A sum of squares for a cluster–Ising model on a graph of eight sites and eight bonds

Each site has a spin ½ with Pauli matrices X, Y, Z, and a string is a product of these. Enclose the lowest eigenvalue E₀ of
  H = −2X₁Z₂ − 2Z₁X₂Z₃Z₄Z₅ − 2Z₂X₃ − 3Z₂X₄Z₆ − 3Z₂X₅Z₆ − 2Z₄Z₅X₆Z₇Z₈ − 2Z₆X₇ − 2Z₆X₈ − 2X₁X₂ − 2X₂X₃ − 2X₂X₄ − 2X₂X₅ − 2X₄X₆ − 2X₅X₆ − 2X₆X₇ − 2X₆X₈

Bounds are rounded outwards (lower ones down, upper ones up). Unless stated otherwise, percentages come from the rounded numbers as printed.

Giving each term its own lowest eigenvalue, E₀ ≥ −34. The aim is to write the energy as a constant plus squares A†A, whose means cannot be negative. H is unchanged by the site permutations (1 7 3 8)(2 6), (1 3) and (4 5). Average the ground state over the group that these generate, and write ≃ between operators that then have equal means. Then H ≃ −8X₁Z₂ − 4Z₁X₂Z₃Z₄Z₅ − 6Z₂X₄Z₆ − 8X₁X₂ − 8X₂X₄. In A†A, two strings with real coefficients leave a cross term only if they commute, and a relative factor i reverses that. Take
  A₁ = 5Z₆ − iX₅Y₆ − 4iY₆X₇ − 4X₃X₅
    A₁†A₁ = 58 − 10X₅X₆ − 40X₆X₇ − 40X₃X₅Z₆ + 8X₅X₇ ≃ 58 − 10X₂X₄ − 40X₁X₂ − 40X₁X₄Z₆ + 8X₁X₄
  A₂ = 8 − 2X₁Z₂ − 2Z₂X₅Z₆ − 2Z₄Z₅X₆Z₇Z₈ − 2X₂X₃ − 3X₂X₅ − X₁X₅
    A₂² = 90 − 32X₁Z₂ − 32Z₂X₅Z₆ − 32Z₄Z₅X₆Z₇Z₈ − 32X₂X₃ − 48X₂X₅ − 16X₁X₅ + 8X₁X₅Z₆ + 8X₁Z₂Z₄Z₅X₆Z₇Z₈ + 4Z₂X₅ + 8Z₂Z₄Y₅Y₆Z₇Z₈ + 4X₁Z₂Z₆ + 8X₂X₃Z₄Z₅X₆Z₇Z₈ + 12X₃X₅ + 4X₁X₂X₃X₅ + 6X₁X₂ ≃ 90 − 32X₁Z₂ − 32Z₂X₄Z₆ − 32Z₁X₂Z₃Z₄Z₅ − 26X₁X₂ − 48X₂X₄ − 4X₁X₄ + 8X₁X₄Z₆ + 8Z₁X₂Z₃Z₄Z₅Z₆X₇ + 4Z₂X₄ + 8Z₁Y₂Z₃Y₄Z₅Z₆ + 4X₁Z₂Z₆ + 8Z₁X₂Z₃Z₄Z₅X₆X₇ + 4X₁X₂X₃X₄
  A₃ = 9Z₂X₃ + 2X₂X₅ − 5iY₂ + 2iY₂Z₆ − iY₂X₃X₄ − 8X₁X₃
    A₃†A₃ = 179 − 90X₂X₃ + 36X₂X₃Z₆ − 18X₂X₄ − 144X₁Z₂ + 20Z₂X₅ − 8Z₂X₅Z₆ + 4Z₂X₃X₄X₅ − 32X₁X₂X₃X₅ − 20Z₆ + 10X₃X₄ − 4X₃X₄Z₆ ≃ 179 − 90X₁X₂ + 36X₁X₂Z₆ − 18X₂X₄ − 144X₁Z₂ + 20Z₂X₄ − 8Z₂X₄Z₆ + 4X₁Z₂X₄X₅ − 32X₁X₂X₃X₄ − 20Z₂ + 10X₁X₄ − 4X₁X₄Z₆
  A₄ = 2 + 4Z₁X₂Z₃Z₄Z₅ − 3Z₂X₅Z₆ − 3Z₆X₇ − 3X₆X₈ + 2Z₂
    A₄² = 51 + 16Z₁X₂Z₃Z₄Z₅ − 12Z₂X₅Z₆ − 12Z₆X₇ − 12X₆X₈ + 8Z₂ − 24Z₁Y₂Z₃Z₄Y₅Z₆ − 24Z₁X₂Z₃Z₄Z₅Z₆X₇ − 24Z₁X₂Z₃Z₄Z₅X₆X₈ + 18Z₂X₅X₇ − 12X₅Z₆ − 12Z₂Z₆X₇ − 12Z₂X₆X₈ ≃ 51 + 16Z₁X₂Z₃Z₄Z₅ − 12Z₂X₄Z₆ − 12X₁Z₂ − 12X₁X₂ + 8Z₂ − 24Z₁Y₂Z₃Y₄Z₅Z₆ − 24Z₁X₂Z₃Z₄Z₅Z₆X₇ − 24Z₁X₂Z₃Z₄Z₅X₆X₇ + 18X₁X₄Z₆ − 12Z₂X₄ − 12X₁Z₂Z₆ − 12X₁X₂Z₆
Let W = 3A₁†A₁ + 9A₂² + A₃†A₃ + 3A₄², and compare it with the energy term by term:
operator | coefficient in W | in 60H
X₁Z₂ | 9·(−32) − 144 + 3·(−12) = −468 | −480
Z₁X₂Z₃Z₄Z₅ | 9·(−32) + 3·16 = −240 | −240
Z₂X₄Z₆ | 9·(−32) − 8 + 3·(−12) = −332 | −360
X₁X₂ | 3·(−40) + 9·(−26) − 90 + 3·(−12) = −480 | −480
X₂X₄ | 3·(−10) + 9·(−48) − 18 = −480 | −480
X₁X₄Z₆ | 3·(−40) + 9·8 − 4 + 3·18 = 2 | 0
X₁X₄ | 3·8 + 9·(−4) + 10 = −2 | 0
Z₁X₂Z₃Z₄Z₅Z₆X₇ | 9·8 + 3·(−24) = 0 | 0
Z₂X₄ | 9·4 + 20 + 3·(−12) = 20 | 0
Z₁Y₂Z₃Y₄Z₅Z₆ | 9·8 + 3·(−24) = 0 | 0
X₁Z₂Z₆ | 9·4 + 3·(−12) = 0 | 0
Z₁X₂Z₃Z₄Z₅X₆X₇ | 9·8 + 3·(−24) = 0 | 0
X₁X₂X₃X₄ | 9·4 − 32 = 4 | 0
X₁X₂Z₆ | 36 + 3·(−12) = 0 | 0
X₁Z₂X₄X₅ | 4 | 0
Z₂ | −20 + 3·8 = 4 | 0
1 | 3·58 + 9·90 + 179 + 3·51 = 1316 | 0
So 60H ≃ W − 1316 − 12X₁Z₂ − 28Z₂X₄Z₆ − 2X₁X₄Z₆ + 2X₁X₄ − 20Z₂X₄ − 4X₁X₂X₃X₄ − 4X₁Z₂X₄X₅ − 4Z₂. As ⟨W⟩ ≥ 0 and no string's mean exceeds 1 in size, E₀ ≥ (−1316 − 12 − 28 − 2 − 2 − 20 − 4 − 4 − 4)/60 = −116/5 = −23.2.

For an upper bound, start from the state with X₁Z₂ = Z₂X₃ = Z₁X₂Z₃Z₄Z₅ = Z₂X₄Z₆ = Z₂X₅Z₆ = Z₆X₇ = Z₆X₈ = Z₄Z₅X₆Z₇Z₈ = 1. With c = cos θ and s = sin θ, U = exp(iθG/2) has U†PU = cP + i·sPG if P anticommutes with G. Apply U in turn for
  G = X₁Y₂X₃, c₁ = 24/25, s₁ = −7/25
  G = Y₆, c₂ = 24/25, s₂ = −7/25
  G = X₁Y₂X₄, c₃ = 24/25, s₃ = −7/25
  G = X₄Y₆X₇, c₄ = 24/25, s₄ = −7/25
Only products of the fixed strings have nonzero means in the starting state, so ⟨X₁Z₂⟩ = ⟨Z₂X₃⟩ = c₁c₃ = 576/625, ⟨Z₁X₂Z₃Z₄Z₅⟩ = c₁c₃c₄ = 13824/15625, ⟨Z₂X₄Z₆⟩ = ⟨Z₂X₅Z₆⟩ = c₁c₂c₃c₄ = 331776/390625, ⟨Z₄Z₅X₆Z₇Z₈⟩ = c₂c₃c₄ = 13824/15625, ⟨Z₆X₇⟩ = ⟨Z₆X₈⟩ = c₂c₄ = 576/625, ⟨X₁X₂⟩ = ⟨X₂X₃⟩ = −s₁c₃ = 168/625, ⟨X₂X₄⟩ = ⟨X₂X₅⟩ = −c₁s₃ = 168/625, ⟨X₄X₆⟩ = ⟨X₅X₆⟩ = −c₂s₄ = 168/625, ⟨X₆X₇⟩ = ⟨X₆X₈⟩ = −s₂c₄ = 168/625. This gives ⟨H⟩ = −2·(576/625) − 2·(13824/15625) − 2·(576/625) − 3·(331776/390625) − 3·(331776/390625) − 2·(13824/15625) − 2·(576/625) − 2·(576/625) − 2·(168/625) − 2·(168/625) − 2·(168/625) − 2·(168/625) − 2·(168/625) − 2·(168/625) − 2·(168/625) − 2·(168/625) ≤ −20.3086.

Hence −23.2 ≤ E₀ ≤ −20.3086, a gap of 14% of the trial energy's depth below the spectrum's mean (at 0). Numerically (uncertified) E₀ ≈ −21.4724, so the lower bound has 60% of the slack. Of the unrounded lower bound's slack in the ground state, in shares rounded to add up, the squares in turn hold 14%, 39%, 3%, 15%, and the leftover terms 29%.